Density-matrix bounds for SiNO as the N–O bond stretches, (9e, 8o)

The model geometry is linear, with these bond lengths in Å: N–O 1.19; Si–N 1.63. From there N–O is set to r = 1, 1.19, 1.4, 1.7, 2, 2.4 and 3 Å, the pieces moving rigidly. At each point H is the Coulomb Hamiltonian of 9 electrons in the 8 natural orbitals of a ²B₁ CASSCF/def2-SVP solution, with 10 inner orbitals (8 a₁, 1 b₁, 1 b₂) kept full. This finite model is defined by its integrals in double precision, and its lower bounds say nothing about the continuum.

Orbitals at 1.19 Å (C2v labels; main atomic weights):
1 (b₂): π(N–O); O 2p 66%, N 2p 34%
2 (a₁): σ(N–O); O 2p 57%, N 2p 33%
3 (b₁): π(N–O); N 2p 51%, O 2p 46%
4 (b₂): mixed π; Si 3p 42%, N 2p 34%
5 (b₁): mixed π; O 2p 42%, Si 3p 36%
6 (b₂): π*(N–O, Si–N); Si 3p 54%, N 2p 32%
7 (b₁): π*(N–O, Si–N); Si 3p 53%, N 2p 29%
8 (a₁): σ*(N–O); O 2p 32%, N 2p 31%, N 2s 19%

E(r) is H's lowest doublet eigenvalue, in millihartree (mEh) from −417.906 hartree. The correlation energy will mean its depth below Φ, the high-spin determinant of these orbitals with most weight in that state. How do the lower bounds hold up along this path, and what do they prove about its shape?

Energy bounds are rounded outwards (lower ones down, upper ones up). The gaps and percentages that follow come from the printed numbers.

⟨H⟩ is linear in the one- and two-electron density matrices (the moments), so its minimum under conditions that every state obeys is a lower bound, here certified in interval arithmetic. The minimizing moments are called the optimum. With annihilators a, occupations n = a†a and their total N, ⟨B†B⟩ ≥ 0 for any linear combination B of monomials aa (D), a†a† (Q) or a†a (G). For aaa (T1) or a†aa (T2), the three-electron terms cancel in ⟨B†B + BB†⟩ ≥ 0. With S_z = S = 1/2, the sum rules are ⟨X(N↑ − 5)⟩ = ⟨X(N↓ − 4)⟩ = ⟨XS₊⟩ = 0 for X = 1 or a†a.

Full CI gives the trial state Ψ (²B₁), which is numerically exact, so the gaps below are the lower bounds' own slack.
r | natural occupations | weight of Φ | correlation energy | E ≤
1 Å | 1.99 1.98 1.96 1.91 0.99 0.10 0.05 0.01 | 0.91 | 130 | −51.769
1.19 Å | 1.98 1.97 1.94 1.92 1.00 0.11 0.06 0.03 | 0.89 | 146 | −145.816
1.4 Å | 1.98 1.95 1.93 1.92 1.01 0.10 0.06 0.05 | 0.89 | 146 | −116.92
1.7 Å | 2.00 1.93 1.92 1.87 1.01 0.13 0.08 0.06 | 0.86 | 154 | −57.425
2 Å | 2.00 1.92 1.92 1.68 1.00 0.33 0.08 0.08 | 0.75 | 191 | −18.688
2.4 Å | 2.00 1.92 1.92 1.35 1.00 0.65 0.08 0.08 | 0.54 | 259 | 0.375
3 Å | 2.00 1.91 1.91 1.11 1.00 0.89 0.09 0.09 | 0.40 | 339 | 5.302
At 2.4 Å and 3 Å, Φ is a poor reference. It may lie well above the Hartree–Fock determinant, which would make the relative gaps there look smaller.

Lower bounds, with each gap as a share of the correlation energy:
r | DQ | DQG | DQG+T1 | DQG+T1+T2
1 Å | −649 (459%) | −70.04 (14%) | −60.57 (6.8%) | −52.470 (0.54%)
1.19 Å | −954 (554%) | −169.1 (16%) | −158.22 (8.5%) | −147.482 (1.1%)
1.4 Å | −1191 (736%) | −141.1 (17%) | −130.89 (9.6%) | −119.21 (1.6%)
1.7 Å | −1463 (913%) | −76.68 (13%) | −68.18 (7.0%) | −59.361 (1.3%)
2 Å | −1645 (851%) | −36.78 (9.5%) | −27.37 (4.5%) | −20.423 (0.91%)
2.4 Å | −1837 (709%) | −14.46 (5.7%) | −6.04 (2.5%) | −1.257 (0.63%)
3 Å | −2049 (606%) | −7.35 (3.7%) | 0.38 (1.5%) | 3.819 (0.44%)
mean seconds | 0.3 | 0.5 | 1 | 7.6

Next is the DQG optimum, uncertified. An eigenvalue is the least value of a condition's mean square over B with coefficients of norm 1 (– if above −10⁻⁵). At every point another doublet is so close that the optimum may resemble a mixture of states.
r | DQG gap | largest difference from Ψ's occupations | T1 eigenvalue | T2 eigenvalue | gap closed by T1
1 Å | 18.271 | 0.41 | −0.015 | −0.025 | 52%
1.19 Å | 23.284 | 0.40 | −0.018 | −0.024 | 47%
1.4 Å | 24.18 | 0.37 | −0.019 | −0.023 | 42%
1.7 Å | 19.255 | 0.22 | −0.021 | −0.030 | 44%
2 Å | 18.092 | 0.17 | −0.030 | −0.044 | 52%
2.4 Å | 14.835 | 0.097 | −0.052 | −0.049 | 57%
3 Å | 12.652 | 0.075 | −0.031 | −0.037 | 61%

At 1.19 Å, Ψ has the leading weights |22221000⟩ 0.895, |22201200⟩ 0.027, |22210110⟩ 0.019 (digits are occupations of that point's natural orbitals, in order). The DQG optimum violates T1, for example on orbitals 1 [π(N–O)], 4 [mixed π] and 6 [π*(N–O, Si–N)]. For B = a₆↓a₄↓a₁↓ (braces are anticommutators), {B†, B} = n₁↓n₄↓n₆↓ + (1−n₁↓)(1−n₄↓)(1−n₆↓) = 1 − n₁↓ − n₄↓ − n₆↓ + n₁↓n₄↓ + n₁↓n₆↓ + n₄↓n₆↓ has the mean 0.001 in Ψ, but −0.017 in that optimum. Alone, this inequality gives E ≥ −168.1, closing 4.3% of the gap.

That optimum also violates T2, for example on orbitals 4, 5 [mixed π] and 6 [π*(N–O, Si–N)]. For B = a†₅↓a₆↑a₄↑, {B†, B} = n₄↑(1−n₅↓)n₆↑ + (1−n₄↑)n₅↓(1−n₆↑) = n₅↓ − n₄↑n₅↓ + n₄↑n₆↑ − n₅↓n₆↑ has the mean 0.008 in Ψ, but −0.012 in that optimum. Alone, this inequality gains next to nothing.

At 1.4 Å, where the DQG gap is largest in mEh, Ψ has the leading weights |22221000⟩ 0.885, |22201200⟩ 0.024, |22111110⟩ 0.013. The DQG optimum violates T1, for example on orbitals 1 [O 2pπ], 4 [π(Si–N)] and 6 [π*(Si–N)]. For B = a₆↓a₄↓a₁↓, {B†, B} = n₁↓n₄↓n₆↓ + (1−n₁↓)(1−n₄↓)(1−n₆↓) = 1 − n₁↓ − n₄↓ − n₆↓ + n₁↓n₄↓ + n₁↓n₆↓ + n₄↓n₆↓ has the mean 0.001 in Ψ, but −0.019 in that optimum. Alone, this inequality gives E ≥ −140.6, closing 2.1% of the gap.

That optimum also violates T2, for example on orbitals 4 [π(Si–N)], 5 [mixed π] and 6 [π*(Si–N)]. For B = a†₅↓a₆↑a₄↑, {B†, B} = n₄↑(1−n₅↓)n₆↑ + (1−n₄↑)n₅↓(1−n₆↑) = n₅↓ − n₄↑n₅↓ + n₄↑n₆↑ − n₅↓n₆↑ has the mean 0.005 in Ψ, but −0.008 in that optimum. Alone, this inequality gains next to nothing.

At 3 Å, Ψ has the leading weights |22221000⟩ 0.397, |22201200⟩ 0.293, |22211100⟩ 0.216. The DQG optimum violates T2, for example on orbitals 4 [σ(N–O)], 5 [O 2pπ] and 6 [σ*(N–O)]. For B = a†₅↑a₆↓a₄↓, {B†, B} = n₄↓(1−n₅↑)n₆↓ + (1−n₄↓)n₅↑(1−n₆↓) = n₅↑ − n₄↓n₅↑ + n₄↓n₆↓ − n₅↑n₆↓ has the mean 0.009 in Ψ, but −0.020 in that optimum. Alone, this inequality, the better of two tried, gives E ≥ −7.30, closing 0.4% of the gap.

One point's lower bound and another's upper bound enclose E(3 Å) − E(1.19 Å), which the trial energies put at 151.118.
conditions | at least | at most | width over that
DQG | −7.35 − (−145.816) = 138.466 | 5.302 − (−169.1) = 174.402 | 24%
DQG+T1 | 0.38 − (−145.816) = 146.196 | 5.302 − (−158.22) = 163.522 | 11%
DQG+T1+T2 | 3.819 − (−145.816) = 149.635 | 5.302 − (−147.482) = 152.784 | 2.1%
DQG proves that 1.19 Å is the lowest of these points in this orbital space, whereas DQ cannot rule out 1 Å, 1.4 Å, 1.7 Å, 2 Å, 2.4 Å or 3 Å.